The order of the low levels of LiHe₂⁵⁺ (line with spacings R and 3R/2, R = 1 bohr)

Two electrons move in the continuum around fixed nuclei: He(1), Li and He(2) lie on a line in that order, with spacings R and 3R/2, where R = 1. In atomic units Ĥ = h₁ + h₂ + 1/r₁₂, with h = −∇²/2 − 2/r_He(1) − 3/r_Li − 2/r_He(2). Energies omit the nuclear repulsion, 6/1 + 6/1.5 + 4/2.5 = 11.6. The point group is C∞v, of whose rotations about the z axis only multiples of 45° are used to sort the states. Levels are numbered 1¹Σ⁺, 2¹Σ⁺, … in each sector. How much of their order can be proved?

Bounds are rounded outwards (lower ones down, upper ones up). Gaps come from the printed numbers.

The states of h below −1.11 are counted by the eigenvalues above 1 of its Birman–Schwinger kernel. Expanding that in 1950 Sturmians, with a bound on the rest, shows that eigenvalue number 32 is at most 0.975, so there are only 31: 11×σ + 6×π + 3×δ + φ. Gaussian orbitals |i⟩ approximate those, and 2×π + 2×σ more allow for correlation. Bounds on their residuals prove h ≥ Σ eᵢ|i⟩⟨i| − 1.11(1 − P), where P projects on all 37. These are the main ones used below, with their radius about the centre of charge, their mean inverse distance from each kind of centre (which shows where they sit) and their e:

orbital | √⟨r²⟩ | ⟨1/r_He(1)⟩ | ⟨1/r_Li⟩ | ⟨1/r_He(2)⟩ | e
1σ | 0.630 | 1.14 | 2.92 | 0.64 | −7.909
2σ | 1.25 | 1.65 | 1.06 | 0.93 | −5.187
3σ | 1.44 | 0.97 | 1.03 | 1.61 | −4.567
1π | 1.30 | 0.78 | 1.01 | 0.57 | −3.622
4σ | 1.7 | 0.63 | 0.84 | 0.71 | −2.921
2π | 1.9 | 0.62 | 0.63 | 0.66 | −2.528
5σ | 2.2 | 0.62 | 0.67 | 0.62 | −2.347

Without repulsion a configuration has its bare energy, the sum of its e. A state with an electron outside P is only known to lie above −7.909 − 1.11 = −9.019, a ceiling on every bound from these orbitals. Bazley's projection restores part of the repulsion: by Cauchy–Schwarz, 1/r₁₂ is at least the operator that is (Q r₁₂ Q)⁻¹ on a set Q of configurations and 0 elsewhere, so that replacement lowers every level. Here Q holds all 1369 products, and the true Ĥ in the same space gives upper bounds (32 s). Each gap is relative to the level's distance below the one-electron ion at −7.905.

level | leading configuration (uncertified) | its bare energy | lower | upper | gap
1¹Σ⁺ | (1σ)² 96% | −7.909 − 7.909 = −15.818 | −14.274 | −14.121 | 2.5%
1³Σ⁺ | 1σ 2σ 95% | −7.909 − 5.187 = −13.096 | −12.302 | −12.274 | 0.64%
2¹Σ⁺ | 1σ 2σ 82% | −7.909 − 5.187 = −13.096 | −12.157 | −12.101 | 1.3%
2³Σ⁺ | 1σ 3σ 96% | −7.909 − 4.567 = −12.476 | −11.770 | −11.731 | 1.0%
3¹Σ⁺ | 1σ 3σ 78% | −7.909 − 4.567 = −12.476 | −11.576 | −11.438 | 3.9%
1³Π | 1σ 1π 98% | −7.909 − 3.622 = −11.531 | −10.732 | −10.707 | 0.89%
1¹Π | 1σ 1π 95% | −7.909 − 3.622 = −11.531 | −10.632 | −10.580 | 1.9%
3³Σ⁺ | 1σ 4σ 97% | −7.909 − 2.921 = −10.830 | −10.201 | −10.171 | 1.3%
4¹Σ⁺ | 1σ 4σ 91% | −7.909 − 2.921 = −10.830 | −10.149 | −10.090 | 2.7%
2³Π | 1σ 2π 97% | −7.909 − 2.528 = −10.437 | −9.865 | −9.842 | 1.2%
2¹Π | 1σ 2π 96% | −7.909 − 2.528 = −10.437 | −9.856 | −9.830 | 1.4%
4³Σ⁺ | 1σ 5σ 89% | −7.909 − 2.347 = −10.256 | −9.742 | −9.715 | 1.5%
5¹Σ⁺ | 1σ 5σ 78% | −7.909 − 2.347 = −10.256 | −9.723 | −9.675 | 2.7%

The same calculation puts every other level at −9.599 or above, so exactly 5·1 + 2·2 + 4·3 + 2·6 = 33 states lie lower, counting each level's spin and spatial degeneracy. The proved order is 1¹Σ⁺ < 1³Σ⁺ < 2¹Σ⁺ < 2³Σ⁺ < 3¹Σ⁺ < 1³Π < 1¹Π < 3³Σ⁺ < 4¹Σ⁺ < {2³Π, 2¹Π} < {4³Σ⁺, 5¹Σ⁺}, with overlapping enclosures in braces.

Separate Temple–Lehmann bounds with correlated Gaussians narrow 1¹Σ⁺ to [−14.1341350, −14.1340883], 1³Σ⁺ to [−12.277950, −12.277227] and 1³Π to [−10.711094, −10.710383].

Where one configuration makes up at least half of both a triplet and a singlet of the same symmetry, the best of these enclosures test Hund's rule. The means are those of the pure configuration in each spin:

configuration | levels | ⟨r₁₂⟩ | ⟨1/r₁₂⟩ | singlet − triplet | lower level
1σ 2σ | 1³Σ⁺, 2¹Σ⁺ | 1.36, 1.14 | 0.855, 1.16 | [0.120227, 0.176950] | triplet
1σ 3σ | 2³Σ⁺, 3¹Σ⁺ | 1.55, 1.50 | 0.734, 0.954 | [0.155, 0.332] | triplet
1σ 1π | 1³Π, 1¹Π | 1.37, 1.24 | 0.859, 1.04 | [0.078383, 0.131094] | triplet
1σ 4σ | 3³Σ⁺, 4¹Σ⁺ | 1.71, 1.69 | 0.680, 0.796 | [0.022, 0.111] | triplet
1σ 2π | 2³Π, 2¹Π | 1.88, 1.87 | 0.617, 0.639 | [−0.014, 0.035] | undecided
1σ 5σ | 4³Σ⁺, 5¹Σ⁺ | 2.14, 2.11 | 0.597, 0.678 | [−0.008, 0.067] | undecided